Extended Bose–Hubbard model on the sodalite net at filling 1/2

Each site of the infinite sodalite net (the corners and edges of space-filling truncated octahedra) holds any number of bosons, n = b†b. A site has 4 neighbours.
H = −Σ_⟨ij⟩ K_ij + 5 Σ_⟨ij⟩ n_i n_j + Σ u_i, with K_ij = b_i†b_j + h.c. and u = 10n(n − 1).
Bound e, the lowest energy per site at mean density ⟨n⟩ = 1/2.

Bounds and percentage ranges are rounded outwards (lower ends down, upper ends up). Gaps and other percentages come from the printed numbers.

Anderson's bound writes H as a sum of overlapping cluster Hamiltonians h, each at least its lowest level. Single bonds need no chemical potential here. Each h conserves N = Σ n, so small N can be diagonalized (levels at or near the minimum are rounded down, to certified floors). For the tail of large N, h is bounded by a sum of one-site floors, since ±K_ij ≤ n_i + n_j, and n_i n_j ≥ 0.
A bond has h = −K₁₂ + 5n₁n₂ + ¼(u₁ + u₂). On |1, 1⟩, |2, 0⟩ (symmetrized) it is [5, −2; −2, 5]. For N = 0…2 the lowest levels are 0, −1.0001, 3. For whole n the floor is 2.5n² − 3.5n ≥ 3n − 4 on each end, so h ≥ 3N − 8, which is at least 1 from N = 3 on. So e ≥ 2 × (−1.0001) ≥ −2.001.

For the star of bonds around a site, let h be 0.34u − 4.41n at the centre, plus the mean of 0.66u − 4.42n − 2K + 10n n_centre over its 4 neighbours. For N = 0…7 the lowest levels are 0, −4.689, −4.541, −4.174, −4.6902, −2.879, −0.603, 1.766, and none is below 4.162 from there to N = 10. For whole n the floor is 3.4n² − 9.81n ≥ 5n − 16.02 on the centre and 1.65n² − 3.255n ≥ 5n − 9.915 on each of 4 tips, so h ≥ 5N − 55.68, which is at least −0.68 from N = 11 on. The stars add up to H with u replaced by u − 8.83n, so e ≥ 4.415 − 4.6902 ≥ −0.276.

Trial states bound e from above. The best Gutzwiller product of one-site states that was found has n = 1 on 6 of 12 sites, and n = 0 on 6 of 12 sites. On-site energy 0, neighbours' interaction 0 and hopping 0 give, allowing 0.001 for rounding errors, e ≤ 0.001. Products of clusters of 2 sites, holding 1/4 of the bonds, give −0.033. Those of 4 sites, holding 1/2 of the bonds, give −0.068.

In the table, a cluster's bonds first have equal weights within a class, each with its share of its ends. Then each u, n, K_ij and n_i n_j gets its own weight. The chemical potential is optimized for every entry. Sectors up to the listed N are certified one by one, on symmetric states, which hold the lowest level by Perron–Frobenius. A double star is a bond and every bond that touches it. 'With all neighbours' adds every adjacent site, and all bonds among them. Gaps from the reweighted bounds to −0.068 are relative to T = 0.139, the size of the hopping energy in the cluster product.
clusters | sites | N ≤ | states in the largest sector | e ≥ (equal) | e ≥ (reweighted) | gap | seconds
bonds | 2 | 24 | 13 | −2.001 | −2.001 | 1391% | 0.1
4-rings | 4 | 6 | 16 | −0.702 | −0.702 | 456% | 0.05
stars | 5 | 11 | 121 | −0.277 | −0.275 | 149% | 0.5
double stars | 8 | 17 | 11514 | −0.262 | −0.197 | 93% | 6
bonds with all neighbours | 8 | 17 | 58773 | −0.277 | −0.196 | 92% | 41

Once averaged over the lattice's symmetries, a state has the same ⟨n⟩, ⟨u⟩ and ⟨K⟩ throughout each class, and reweighting exploits that. The optimum of the equally weighted bonds with all neighbours has these uncertified averages:
part | averages | its best share of the class's u or K
α: 2 sites of degree 4 | ⟨n⟩ = 0.50, ⟨u⟩ = 0.037 | 0.67
β: 4 sites of degree 1 | ⟨n⟩ = 0.50, ⟨u⟩ = 0.023 | 0.20
γ: 2 sites of degree 2 | ⟨n⟩ = 0.50, ⟨u⟩ = 0.032 | 0.13
1 bond α–α | ⟨K⟩ = 0.20 | 0.09
4 bonds α–β | ⟨K⟩ = 0.33 | 0.60
2 bonds α–γ | ⟨K⟩ = 0.25 | 0.28
1 bond γ–γ | ⟨K⟩ = 0.48 | 0.03
After reweighting, ⟨u⟩ = 0.038 on sites and ⟨K⟩ = 0.25 on bonds. Leaving the weights of n, of u or of the bonds unoptimized gives −0.225, −0.202 or −0.277. With all weights free, also making equivalent sites agree on every P(n) up to n = 4 adds nothing visible. At the reweighted optimum (−0.196) the 8-site cluster has N = 4, and P(n) ≈ 0.502, 0.496, 0.002, <0.001, … on a site of degree 4, against 0.500, 0.500, <0.001, … in the cluster product. Thus −0.196 ≤ e ≤ −0.068, and the Gutzwiller bound is too high by 49% to 142% of T.

With the hopping scaled by s, using reweighted stars:
s | e ≥ | Gutzwiller e ≤ | its largest |⟨b⟩|
1/4 | −0.017 | 0.001 | 0
1/2 | −0.068 | 0.001 | 0
3/4 | −0.153 | 0.001 | 0
5/4 | −0.435 | 0.001 | 0
3/2 | −0.644 | 0.001 | 0
2 | −1.421 | −0.267 | 0.69
As e is concave in s, the true hopping energy at s = 1 is at least (−0.644 + 0.068)/0.5 = −1.152 and at most (−0.068 + 0.017)/0.75 = −0.068.